The Neumann gap of a polyomino of 20 squares

· · · · A B ·
· · C · D E ·
· · F G H I J
· K L · M N O
P Q · · · R ·
· S · · · T ·

With ∂ψ/∂n = 0 on the boundary of these 20 unit squares, the continuum −∇² has λ₁ = 0. Bound λ₂. How good are the upper bounds from its area and moments?

Bounds are rounded outwards (lower ones down, upper ones up). Widths and ratios come from the printed bounds.

Let m be the mean of ψ on a square. Over adjacent pairs, Σ(m − m′)² ≤ ∫|∇ψ|², and the variance within the squares is at most ∫|∇ψ|²/π². Adding the variances between and within them gives 1/λ₂ ≤ 1/a + 1/π², where a is the gap of the squares' graph Laplacian.

Dropping BE, EI, MN and NO leaves a tree. Join every pair of squares by its path. By Cauchy–Schwarz, 20/a is at most the largest total length of the paths through one link.

link | smaller side | sizes | each side's summed distances to it | total length
GH | CFGKLPQS | 8, 12 | 22, 24 | 8×12 + 12×22 + 8×24 = 552
FG | CFKLPQS | 7, 13 | 15, 36 | 7×13 + 13×15 + 7×36 = 538
FL | KLPQS | 5, 15 | 9, 50 | 5×15 + 15×9 + 5×50 = 460
HI | IJNORT | 6, 14 | 9, 39 | 6×14 + 14×9 + 6×39 = 444
KL | KPQS | 4, 16 | 5, 65 | 4×16 + 16×5 + 4×65 = 404
KQ | PQS | 3, 17 | 2, 81 | 3×17 + 17×2 + 3×81 = 328
DH | ABDE | 4, 16 | 4, 46 | 4×16 + 16×4 + 4×46 = 312
IN | NRT | 3, 17 | 3, 56 | 3×17 + 17×3 + 3×56 = 270
NR | RT | 2, 18 | 1, 73 | 2×18 + 18×1 + 2×73 = 200
AD | AB | 2, 18 | 1, 63 | 2×18 + 18×1 + 2×63 = 180
IJ | JO | 2, 18 | 1, 59 | 2×18 + 18×1 + 2×59 = 172
PQ | P | 1, 19 | 0, 99 | 19 + 99 = 118
QS | S | 1, 19 | 0, 99 | 19 + 99 = 118
RT | T | 1, 19 | 0, 91 | 19 + 91 = 110
AB | B | 1, 19 | 0, 81 | 19 + 81 = 100
JO | O | 1, 19 | 0, 77 | 19 + 77 = 96
DE | E | 1, 19 | 0, 65 | 19 + 65 = 84
CF | C | 1, 19 | 0, 63 | 19 + 63 = 82
HM | M | 1, 19 | 0, 53 | 19 + 53 = 72

So a ≥ 5/138 and λ₂ ≥ 0.0360. The full Laplacian has the diagonal (2, 2, 1, 3, 3, 3, 2, 4, 4, 2, 2, 2, 2, 4, 2, 1, 3, 2, 1, 1). With 0.0591 taken off it, the pivots are 1.94, 1.43, 0.941, 2.24, 1.41, 1.88, 1.41, 2.52, 2.42, 1.53, 1.94, 0.611, 1.30, 2.02, 0.205, 0.941, 0.496, −3.57, 0.321, 0.0018. Only R's is negative, so a > 0.0591 and λ₂ ≥ 0.0587. From above, try a bilinear ψ with these corner values:

  ·   ·   ·   ·  −9  −9  −9   ·
  ·   ·   7   8  −8  −9  −9   ·
  ·   ·   8   6  −4  −8 −10 −11
  ·  17  13   8  −4  −8 −10 −11
 22  20  17  13  −8 −10 −11 −11
 22  22  22   ·   · −12 −12   ·
  ·  23  23   ·   · −12 −12   ·

Summed from A to T, ∫|∇ψ|² = (4 + 0 + 12 + 84 + 10 + 156 + 736 + 96 + 24 + 6 + 148 + 244 + 112 + 28 + 4 + 16 + 96 + 16 + 6 + 0)/6 = 899/3, ∫ψ² = (2758 + 2916 + 1896 + 1932 + 2920 + 2832 + 448 + 1344 + 2928 + 3972 + 10174 + 5974 + 2080 + 3436 + 4162 + 16648 + 14808 + 4564 + 18228 + 5184)/36 = 27301/9 and ∫ψ = 1/2. Without its mean, ψ gives λ₂ ≤ 0.0988. On triangles of diameter h, Crouzeix–Raviart elements with Liu's correction, and conforming linear ones, give these lower and upper bounds:

h | edges | lower | upper | width/upper | time
1 | 137 | 0.0706 | 0.0991 | 29% | 7 ms
1/2 | 514 | 0.0769 | 0.0884 | 13% | 10 ms
1/4 | 1988 | 0.0799 | 0.0845 | 5.4% | 30 ms
1/8 | 7816 | 0.0812 | 0.0831 | 2.3% | 0.2 s (also bounding λ₃ to λ₆)

From the picture's lower left corner, the centroid is (4, 3), the variances of x and y are 10/3 and 32/15, and their covariance is 4/5. So 2x + y, less its mean, gives λ₂ ≤ 0.268, which is 3.2 times the table's 0.0831. The disc of equal area (Szegő–Weinberger) gives 1.8412²π/20 ≤ 0.533, or 6.4 times.